Ising model on the compressed body-centred tetragonal lattice, with J₁, J₂, J₃, J₅, J₆ and J₆′

The infinite compressed body-centred tetragonal lattice consists of the integer points (x, y, z) with all three coordinates even or all odd, with metric R² = 2x² + 2y² + z². Each site has a spin σ = ±1, and H = Σ J σᵢσⱼ, counting each pair once, with couplings labelled by symmetry class.

class | R² | example | pairs per site
1 | 4 | (0,0,0) to (0,0,2) | 1
2 | 5 | (0,0,0) to (1,1,1) | 4
3 | 8 | (0,0,0) to (2,0,0) | 2
5 | 13 | (0,0,0) to (1,1,3) | 4
6 | 16 | (0,0,0) to (2,2,0), Δz = 0 | 2
6′ | 16 | (0,0,0) to (0,0,4), Δz = ±4 | 1

Bound the ground-state energy per site, E₀, for (J₁, J₂, J₃, J₅, J₆, J₆′) = (−20, −15, 10, 5, 3, −9), (3, −2, 1, 1, 1, 1), (−4, 2, 4, 4, 3, 3), (3, −1, 2, 1, −1, −1) and (5, 5, 2, −2, −1, 2).

With spatial averages C = ⟨σᵢσⱼ⟩, the energy per site is E = J₁C₁ + 4J₂C₂ + 2J₃C₃ + 4J₅C₅ + 2J₆C₆ + J₆′C₆′. An inequality that holds in every state of a small cluster can be averaged over all the cluster's symmetry images. That makes it a linear constraint on these moments in any configuration, periodic or not. Below, a, b, c, … are the values on a cluster's sites, in order, and brackets give the classes of their pairs. Each step adds a constraint that the last optimum violates, and minimizes E again. The steps were picked from a wider search, with the final certificate known.

For (−20, −15, 10, 5, 3, −9), E = −20C₁ − 60C₂ + 20C₃ + 20C₅ + 6C₆ − 9C₆′. Term by term, E ≥ −135 at the moments (C₁, C₂, C₃, C₅, C₆, C₆′) = (1, 1, −1, −1, −1, 1).
On the triangle a (0,0,−2), b (0,0,0), c (1,1,1) [ab in class 1; bc in 2; ac in 5], ⟨(a−b+c)²⟩ = 3 − 2C₁ − 2C₂ + 2C₅ ≥ 1, as the sum is odd, so L₁ = 1 − C₁ − C₂ + C₅ ≥ 0. It was −2 at the last optimum; now linear programming gives E ≥ −95 at (1, 1, −1, 1, −1, 1).
On the triangle a (0,0,0), b (2,0,0), c (1,1,1) [ac, bc in 2; ab in 3], (a+b−c)² ≥ 1 gives L₂ = 1 − 2C₂ + C₃ ≥ 0. It was −2; now E ≥ −55 at (1, 1, 1, 1, −1, 1).
On (0,0,0), (2,2,0), (1,1,1) [ac, bc in 2; ab in 6], (a+b−c)² ≥ 1 gives L₃ = 1 − 2C₂ + C₆ ≥ 0. It was −2, but (1, 0, −1, 0, −1, 1) still reaches −55.
On (0,0,0), (2,0,0), (0,2,0) [ab, ac in 3; bc in 6], (a+b+c)² ≥ 1 gives L₄ = 1 + 2C₃ + C₆ ≥ 0. It was −2; now E ≥ −51 at (1, 1/3, −1/3, 1/3, −1/3, 1).
On a (0,0,0), b (2,0,0), c (0,2,0), d (2,2,0), e (1,1,3) [ab, ac, bd, cd in 3; ae, be, ce, de in 5; ad, bc in 6], ⟨(a+b+c+d−e)²⟩ = 5 + 8C₃ − 8C₅ + 4C₆ ≥ 1, so L₅ = 1 + 2C₃ − 2C₅ + C₆ ≥ 0. It was −2/3, but (2/3, 1/3, −1/3, 0, −1/3, 1) still reaches −51.
On (0,0,0), (1,1,1), (0,0,4) [ab in 2; bc in 5; ac in 6′], (b+c−a)² ≥ 1 gives L₆ = 1 − C₂ + C₅ − C₆′ ≥ 0. It was −1/3; now E ≥ −49 at (1, 1/2, 0, 1/2, 0, 1).
The certificate is E + 49 = 20L₁ + 14L₂ + 3L₃ + 3L₅ + 6L₆ + 3(1 − C₆′), in which no term is negative. From above, a search of periodic cells suggests σ = −1 only where x − y ≡ 0, 2 mod 8 (4-site cell). Per cell 0 of 4, 4 of 16, 4 of 8, 4 of 16, 4 of 8 and 0 of 4 pairs are antiparallel, which matches the optimum, so E₀ = −49.
Relative to the ordering energy (a uniformly random configuration’s energy minus this one’s), 49, the gap went 176%, 94%, 12%, 12%, 4.1%, 4.1%, 0, and dropping one constraint reopens it to 34% (L₁), 51% (L₂), 12% (L₃), 4.1% (L₅) or 4.1% (L₆). For general couplings the multipliers are −J₁ on L₁, −2J₂ − 2J₅ − 2J₆ on L₂, J₆ − J₂ − J₃ − J₅ on L₃, J₂ + J₃ + J₅ + J₆ on L₅, J₁ + 2J₂ + 2J₃ + 6J₅ + 2J₆ on L₆ and −J₁ − 2J₂ − 2J₃ − 6J₅ − 2J₆ − J₆′ on (1 − C₆′). Varying J₆ alone, the proof holds for 0 ≤ J₆ ≤ 9/2. Below 0 the structure is beaten by σ = +1 everywhere, with moments (1, 1, 1, 1, 1, 1).

For (3, −2, 1, 1, 1, 1), E = 3C₁ − 8C₂ + 2C₃ + 4C₅ + 2C₆ + C₆′. With L₁ to L₆, E ≥ −12 at (−1, 1, 1, −1, 1, −1).
On (0,0,0), (1,1,1), (0,0,2) [ac in 1; ab, bc in 2], (a−b+c)² ≥ 1 gives L₇ = 1 + C₁ − 2C₂ ≥ 0. It was −2; now E ≥ −10 at (−1, 0, 0, −1, −1, −1).
On (0,0,0), (2,2,0), (1,1,3) [ac, bc in 5; ab in 6], (a+b+c)² ≥ 1 gives L₈ = 1 + 2C₅ + C₆ ≥ 0. It was −2; now E ≥ −8 at (−1, 0, −1, −1, 1, −1).
On (0,0,0), (2,0,0), (1,1,3) [ab in 3; ac, bc in 5], (a+b+c)² ≥ 1 gives L₉ = 1 + C₃ + 2C₅ ≥ 0. It was −2; now E ≥ −22/3 at (−1/3, 1/3, −1/3, −1/3, −1/3, −1).
On (0,0,−2), (0,0,0), (0,0,2) [ab, bc in 1; ac in 6′], (a+b+c)² ≥ 1 gives L₁₀ = 1 + 2C₁ + C₆′ ≥ 0. It was −2/3; now E ≥ −7 at (0, 1/2, 0, −1/2, 0, −1).
On a (0,0,0), b (2,0,0), c (0,2,0), d (1,1,1), e (1,1,3) [de in 1; ad, bd, cd in 2; ab, ac in 3; ae, be, ce in 5; bc in 6], ⟨(a+b+c−d+e)²⟩ = 5 − 2C₁ − 6C₂ + 4C₃ + 6C₅ + 2C₆ ≥ 1, so L₁₁ = 2 − C₁ − 3C₂ + 2C₃ + 3C₅ + C₆ ≥ 0. It was −1; now E ≥ −6 at (−1/2, 1/4, −1/4, −1/4, −1/2, 0).
The certificate is E + 6 = (1/2)L₃ + 2L₇ + (1/2)L₈ + L₁₀ + L₁₁. Take σ = −1 only where x − z ≡ 0, 2 mod 8 (4-site cell). Per cell 2 of 4, 4 of 16, 2 of 8, 12 of 16, 4 of 8 and 4 of 4 pairs are antiparallel, and the moments are (0, 1/2, 1/2, −1/2, 0, −1), so E₀ = −6.
Relative to the ordering energy, 6, the gap went 100%, 67%, 33%, 22%, 17%, 0, and dropping one constraint reopens it to 8.3% (L₃), 26% (L₇), 11% (L₈), 18% (L₁₀) or 17% (L₁₁). The simpler choice of σ = −1 only where x − z ≡ 0 mod 4 (2-site cell) has moments (−1, 0, 0, 0, −1, 1), so the certificate's nonzero term is L₁₁ = 2, and it lies 2 above the lower bound.

For (−4, 2, 4, 4, 3, 3), E = −4C₁ + 8C₂ + 8C₃ + 16C₅ + 6C₆ + 3C₆′. With L₁ to L₁₁, E ≥ −25 at (1, −1, −1/3, −1/3, −1/3, −1).
On the sites of L₁₀, (a−b+c)² ≥ 1 gives L₁₂ = 1 − 2C₁ + C₆′ ≥ 0. It was −2; now E ≥ −21 at (0, −1, −1/3, −1/3, −1/3, −1).
On the sites of L₆, (a+b+c)² ≥ 1 gives L₁₃ = 1 + C₂ + C₅ + C₆′ ≥ 0. It was −4/3; now E ≥ −59/3 at (2/3, −1, −1/3, −1/3, −1/3, 1/3).
On the sites of L₂, (a+b+c)² ≥ 1 gives L₁₄ = 1 + 2C₂ + C₃ ≥ 0. It was −4/3; now E ≥ −15 at (1/3, −1/3, −1/3, −1/3, −1/3, −1/3).
On the sites of L₁₁, ⟨(a+b+c+d+e)²⟩ = 5 + 2C₁ + 6C₂ + 4C₃ + 6C₅ + 2C₆ ≥ 1, so L₁₅ = 2 + C₁ + 3C₂ + 2C₃ + 3C₅ + C₆ ≥ 0. It was −2/3; now E ≥ −41/3 at (1, −1/3, −1/3, −1/3, −1/3, 1).
On a (0,0,0), b (2,0,0), c (0,2,0), d (2,2,0), e (1,1,1) [ae, be, ce, de in 2; ab, ac, bd, cd in 3; ad, bc in 6], ⟨(a+b+c+d+e)²⟩ = 5 + 8C₂ + 8C₃ + 4C₆ ≥ 1, so L₁₆ = 1 + 2C₂ + 2C₃ + C₆ ≥ 0. It was −2/3; now E ≥ −13 at (1, −1/2, 0, −1/2, 0, 1).
The certificate is E + 13 = 3L₈ + 2L₉ + 3L₁₂ + 2L₁₅ + L₁₆. Take σ = −1 only where 3x − y ≡ 0, 2 mod 8 (4-site cell). Per cell 0 of 4, 12 of 16, 4 of 8, 12 of 16, 4 of 8 and 0 of 4 pairs are antiparallel, which matches the optimum, so E₀ = −13.
Relative to the ordering energy, 13, the gap went 92%, 62%, 51%, 15%, 5.1%, 0, and dropping one constraint reopens it to 24% (L₈), 3.8% (L₉), 23% (L₁₂), 7.7% (L₁₅) or 5.1% (L₁₆). For general couplings the multipliers are J₂ + J₅ + J₆ − J₁ − J₃ − 2J₆′ on L₈, (2J₃ + 2J₅ − J₁ − 2J₂ − 2J₆ − 2J₆′)/2 on L₉, J₆′ on L₁₂, (6J₂ + 2J₅ − 3J₁ − 2J₃ − 2J₆ − 6J₆′)/2 on L₁₄, J₁ + 2J₆′ on L₁₅ and J₃ + J₆ − J₂ − J₅ on L₁₆. Varying J₆′ alone, the proof holds for 2 ≤ J₆′ ≤ 3.

For (3, −1, 2, 1, −1, −1), E = 3C₁ − 4C₂ + 4C₃ + 4C₅ − 2C₆ − C₆′. With L₁ to L₁₆, E ≥ −10 at (−1, 0, −1, 0, 1, 1).
The certificate is E + 10 = 2L₂ + 2L₉ + 3(1 + C₁) + 2(1 − C₆) + (1 − C₆′). Take σ = −1 only where x + y + z ≡ 0, 1 mod 4 (4-site cell). Per cell 4 of 4, 8 of 16, 8 of 8, 8 of 16, 0 of 8 and 0 of 4 pairs are antiparallel, which matches the optimum, so E₀ = −10.
The simpler choice of σ = −1 only where x − y ≡ 0 mod 4 (2-site cell) has moments (1, 0, −1, 0, 1, 1), so the certificate's nonzero term is 1 + C₁ = 2, and it lies 3·2 = 6 above the lower bound.

For (5, 5, 2, −2, −1, 2), E = 5C₁ + 20C₂ + 4C₃ − 8C₅ − 2C₆ + 2C₆′. With L₁ to L₁₆, E ≥ −29 at (−1, −1, 1, 1, 1, 1).
On the sites of L₇, (a+b+c)² ≥ 1 gives L₁₇ = 1 + C₁ + 2C₂ ≥ 0. It was −2; now E ≥ −22 at (0, −1/2, 0, 1, 1, −1).
On the sites of L₉, (a+b−c)² ≥ 1 gives L₁₈ = 1 + C₃ − 2C₅ ≥ 0. It was −1; now E ≥ −19 at (1, −1, 1, 1, 1, 1).
On the sites of L₁, (b+c−a)² ≥ 1 gives L₁₉ = 1 − C₁ + C₂ − C₅ ≥ 0. It was −2; now E ≥ −18 at (0, −1/2, 0, 1/2, 1, −1).
On a (0,0,0), b (2,0,0), c (1,−1,1), d (1,1,1), e (0,0,2), f (1,1,3) [ae, df in 1; ac, ad, bc, bd, ce, de, ef in 2; ab, cd in 3; be, cf in a further class 4, with R² = 12; af, bf in 5], ⟨(2a+b+c+d+e−f)²⟩ = 9 + 2C₁ + 14C₂ + 6C₃ − 6C₅ ≥ 1, so L₂₀ = 4 + C₁ + 7C₂ + 3C₃ − 3C₅ ≥ 0. It was −1; now E ≥ −117/7 at (−1/7, −3/7, 3/7, 5/7, 1, −5/7).
On a (1,−1,−1), b (1,1,−1), c (0,0,0), d (2,0,0), e (1,1,1), f (0,0,2), g (2,0,2) [be, cf, dg in 1; ac, ad, bc, bd, ce, de, ef, eg in 2; ab, cd, fg in 3; ae, cg, df in 4; af, ag, bf, bg in 5], ⟨(2a+2b+c+d+e−f−g)²⟩ = 13 + 16C₂ + 12C₃ − 16C₅ ≥ 1, so L₂₁ = 3 + 4C₂ + 3C₃ − 4C₅ ≥ 0. It was −2/7; now E ≥ −50/3 at (0, −1/2, 1/3, 1/2, 1, −1).
On a (1,1,−1), b (0,0,0), c (2,0,0), d (1,−1,1), e (1,1,1), f (0,0,2), g (2,0,2), k (1,1,3) [ae, bf, cg, ek in 1; ab, ac, bd, be, cd, ce, df, dg, ef, eg, fk, gk in 2; bc, de, fg in 3; ad, bg, cf, dk in 4; af, ag, bk, ck in 5; ak in 6′], ⟨(b+c+d+2e+f+g−a−k)²⟩ = 11 − 4C₁ + 16C₂ + 8C₃ − 8C₅ + 2C₆′ ≥ 1, so L₂₂ = 5 − 2C₁ + 8C₂ + 4C₃ − 4C₅ + C₆′ ≥ 0. It was −2/3; now E ≥ −181/11 at (−1/11, −5/11, 5/11, 7/11, 1, −9/11).
On (0,0,−2), (2,0,0), (0,0,2) [ab, bc in 4; ac in 6′], (a+b+c)² ≥ 1 gives 1 + C₆′ + 2C₄ ≥ 0. On a (0,0,0), b (2,0,0), c (0,0,2), d (1,−1,3), e (1,1,3) [ac in 1; cd, ce in 2; ab, de in 3; bc in 4; ad, ae, bd, be in 5], ⟨(c+d+e−a−b)²⟩ = 5 − 2C₁ + 4C₂ + 4C₃ − 8C₅ − 2C₄ ≥ 1, so 2 − C₁ + 2C₂ + 2C₃ − 4C₅ − C₄ ≥ 0. Adding these two with weights 1 and 2 cancels C₄ and leaves L₂₃ = 5 − 2C₁ + 4C₂ + 4C₃ − 8C₅ + C₆′ ≥ 0. It was −8/11; now E ≥ −16 at (0, −1/2, 1/2, 1/2, 1, −1).
The certificate is E + 16 = L₁₀ + (13/2)L₁₇ + (3/2)L₁₉ + (3/8)L₂₂ + (5/8)L₂₃ + 2(1 − C₆). Take σ = −1 only at (0,0,−2), (0,2,−2), (0,0,0), (1,1,1), (1,3,1), (1,1,3), (1,3,3), (0,2,4), with periods (2,2,0), (2,−2,0), (0,0,8) (16-site cell). Per cell 8 of 16, 48 of 64, 8 of 32, 16 of 64, 0 of 32 and 16 of 16 pairs are antiparallel, which matches the optimum, so E₀ = −16.
Relative to the ordering energy, 16, the gap went 81%, 38%, 19%, 13%, 4.5%, 4.2%, 2.8%, 0, and dropping one constraint reopens it to 21% (L₁₇) or 2.8% (L₂₃). Dropping just L₁₀, L₁₉ or L₂₂ costs nothing. As C₂ = −1/2 + (1/4)L₁₇ + (1/4)L₁₉ + (1/16)L₂₂ − (1/16)L₂₃, any configuration within ε of E₀ has −1/2 − (1/10)ε ≤ C₂ ≤ −1/2 + (1/6)ε.

The searches whose results were kept took 0.9 s.